Quantum Max Cut on a graph with 7 vertices and 14 edges

On 7 qubits, hᵢⱼ = (1 − SWAPᵢⱼ)/2 projects on a singlet. Bound the top eigenvalue λ of Σ hᵢⱼ over the 14 edges 1–2, 1–6, 1–7, 2–3, 2–5, 2–7, 3–4, 3–6, 4–5, 4–6, 4–7, 5–6, 5–7, 6–7.

Bounds are rounded outwards (lower ones down, upper ones up). Percentages come from the printed bounds, and the share of λ that the matching achieves is rounded down.

Any state's score bounds λ from below. A maximum cut, {1,3,5,7} | {2,4,6}, misses 1–7, 4–6, 5–7, and scores 11/2 as a product state. Singlets on the matching 1–7, 2–5, 3–4 leave 1/4 on the other edges, and score 3 + 11/4 = 5.75.

From above, a star of d edges has Σh ≤ (d+1)/2, so the positive parts of 2⟨h⟩ − 1 form a fractional matching. Its dual, yᵢ + yⱼ ≥ 1 with y = 1/2 on every vertex, gives λ ≤ (14 + 3.5)/2 = 8.75.

Squares of Hermitian operators are nonnegative, and expand by h² = h and {hᵢⱼ, hᵢₖ} = (hᵢⱼ + hᵢₖ − hⱼₖ)/2.
  (4 − 2(h₁₂ + h₂₃ + h₂₅) − h₂₇)² = 16 − 7(h₁₂ + h₂₃ + h₂₅) − 4h₂₇ − 2(h₁₃ + h₁₅ + h₃₅) − (h₁₇ + h₃₇ + h₅₇), weight 6
  (5 − 2(h₁₂ + h₂₃ + h₂₇) − 3h₂₅)² = 25 − 9(h₁₂ + h₂₃ + h₂₇) − 12h₂₅ − 2(h₁₃ + h₁₇ + h₃₇) − 3(h₁₅ + h₃₅ + h₅₇), weight 11
  (10 − 5(h₂₃ + h₃₆) − 6h₃₄)² = 100 − 47.5(h₂₃ + h₃₆) − 54h₃₄ − 15(h₂₄ + h₄₆) − 12.5h₂₆, weight 2
  (8 − 4h₃₄ − 3(h₄₅ + h₄₆) − 5h₄₇)² = 64 − 26h₃₄ − 21(h₄₅ + h₄₆) − 30h₄₇ − 6(h₃₅ + h₃₆) − 10h₃₇ − 4.5h₅₆ − 7.5(h₅₇ + h₆₇), weight 4
  (6 − 3(h₂₅ + h₅₆ + h₅₇) − 2h₄₅)² = 36 − 15(h₂₅ + h₅₆ + h₅₇) − 11h₄₅ − 3(h₂₄ + h₄₆ + h₄₇) − 4.5(h₂₆ + h₂₇ + h₆₇), weight 4
  (2 − (h₁₆ + h₃₆ + h₅₆))² = 4 − 2(h₁₆ + h₃₆ + h₅₆) − 0.5(h₁₃ + h₁₅ + h₃₅), weight 4
  (6 − 3(h₁₆ + h₅₆) − 2(h₃₆ + h₄₆ + h₆₇))² = 36 − 13.5(h₁₆ + h₅₆) − 10(h₃₆ + h₄₆ + h₆₇) − 3(h₁₃ + h₁₄ + h₁₇ + h₃₅ + h₄₅ + h₅₇) − 4.5h₁₅ − 2(h₃₄ + h₃₇ + h₄₇), weight 11
  (3 − 2(h₁₂ + h₁₇ + h₂₇))² = 9 − 6(h₁₂ + h₁₇ + h₂₇), weight 16
  (3 − 2(h₁₆ + h₁₇ + h₆₇))² = 9 − 6(h₁₆ + h₁₇ + h₆₇), weight 13
  (3 − 2(h₄₅ + h₄₇ + h₅₇))² = 9 − 6(h₄₅ + h₄₇ + h₅₇), weight 13
The weighted sum is ≥ 0, with constant 6×16 + 11×25 + 2×100 + 4×64 + 4×36 + 4×4 + 11×36 + 16×9 + 13×9 + 13×9 = 1761. Dropping non-edges, each coefficient of −h should reach 236:
  1–2: 6×7 + 11×9 + 16×6 = 237
  1–6: 4×2 + 11×13.5 + 13×6 = 234.5, short by 1.5
  1–7: 6×1 + 11×2 + 11×3 + 16×6 + 13×6 = 235, short by 1
  2–3: 6×7 + 11×9 + 2×47.5 = 236
  2–5: 6×7 + 11×12 + 4×15 = 234, short by 2
  2–7: 6×4 + 11×9 + 4×4.5 + 16×6 = 237
  3–4: 2×54 + 4×26 + 11×2 = 234, short by 2
  3–6: 2×47.5 + 4×6 + 4×2 + 11×10 = 237
  4–5: 4×21 + 4×11 + 11×3 + 13×6 = 239
  4–6: 2×15 + 4×21 + 4×3 + 11×10 = 236
  4–7: 4×30 + 4×3 + 11×2 + 13×6 = 232, short by 4
  5–6: 4×4.5 + 4×15 + 4×2 + 11×13.5 = 234.5, short by 1.5
  5–7: 6×1 + 2×11×3 + 4×7.5 + 4×15 + 13×6 = 240
  6–7: 4×7.5 + 4×4.5 + 11×10 + 13×6 = 236
Since h ≤ 1, λ ≤ (1761 + 12)/236 < 7.5128.

Diagonalization certifies 7.03410 ≤ λ ≤ 7.03411. Measured from the lower end, the stars are 24% off and these squares 6.8%. At level k of a hierarchy, a semidefinite program finds the best sum of squares of degree-k polynomials in Paulis or swaps:
  Pauli level 1 (21 moments): λ ≤ 9.5675, 36% off
  swap level 1 (126 moments): λ ≤ 7.1006, 0.95% off
  Pauli level 2 (126 moments): λ ≤ 7.0657, 0.45% off
  swap level 2 (231 moments, 2 s): λ ≤ 7.03411, <0.001% off

Uncertified ⟨h⟩ at swap level 1 (in brackets, the top eigenstate): 0.52 (0.56) on 1–2, 0.62 (0.66) on 1–6, 0.38 (0.14) on 1–7, 0.68 (0.64) on 2–3, 0.66 (0.63) on 2–5, 0.44 (0.59) on 2–7, 0.66 (0.60) on 3–4, 0.58 (0.61) on 3–6, 0.50 (0.53) on 4–5, 0.12 (0.08) on 4–6, 0.70 (0.81) on 4–7, 0.66 (0.64) on 5–6, 0.18 (0.04) on 5–7, 0.39 (0.50) on 6–7. The relaxation puts 7.697 on the 21 pairs within {1…7}, where a total spin ≥ 1/2 allows (7 − 1)(7 + 3)/8 = 7.5. That constraint alone gives 7.0388, closing 93% of the gap.

Total spin 7/2 scores 0. For each lower total spin S, the top eigenvalue, and its bound from swap level 1 with ⟨hS²⟩ = S(S+1)⟨h⟩ imposed:
  S = 5/2, irrep [6,1], dimension 7 − 1 = 6: x/2 ≈ 3.366, where x² − 10x + 22 = 0; bound 3.367
  S = 3/2, irrep [5,2], dimension 21 − 7 = 14: 5.716; bound 5.718
  S = 1/2, irrep [4,3], dimension 35 − 21 = 14: 7.034; bound 7.037
Only S = 1/2 has a bound reaching λ.

By the printed squares alone, the matching achieves 5.75/7.5128 ≥ 76.5% of λ.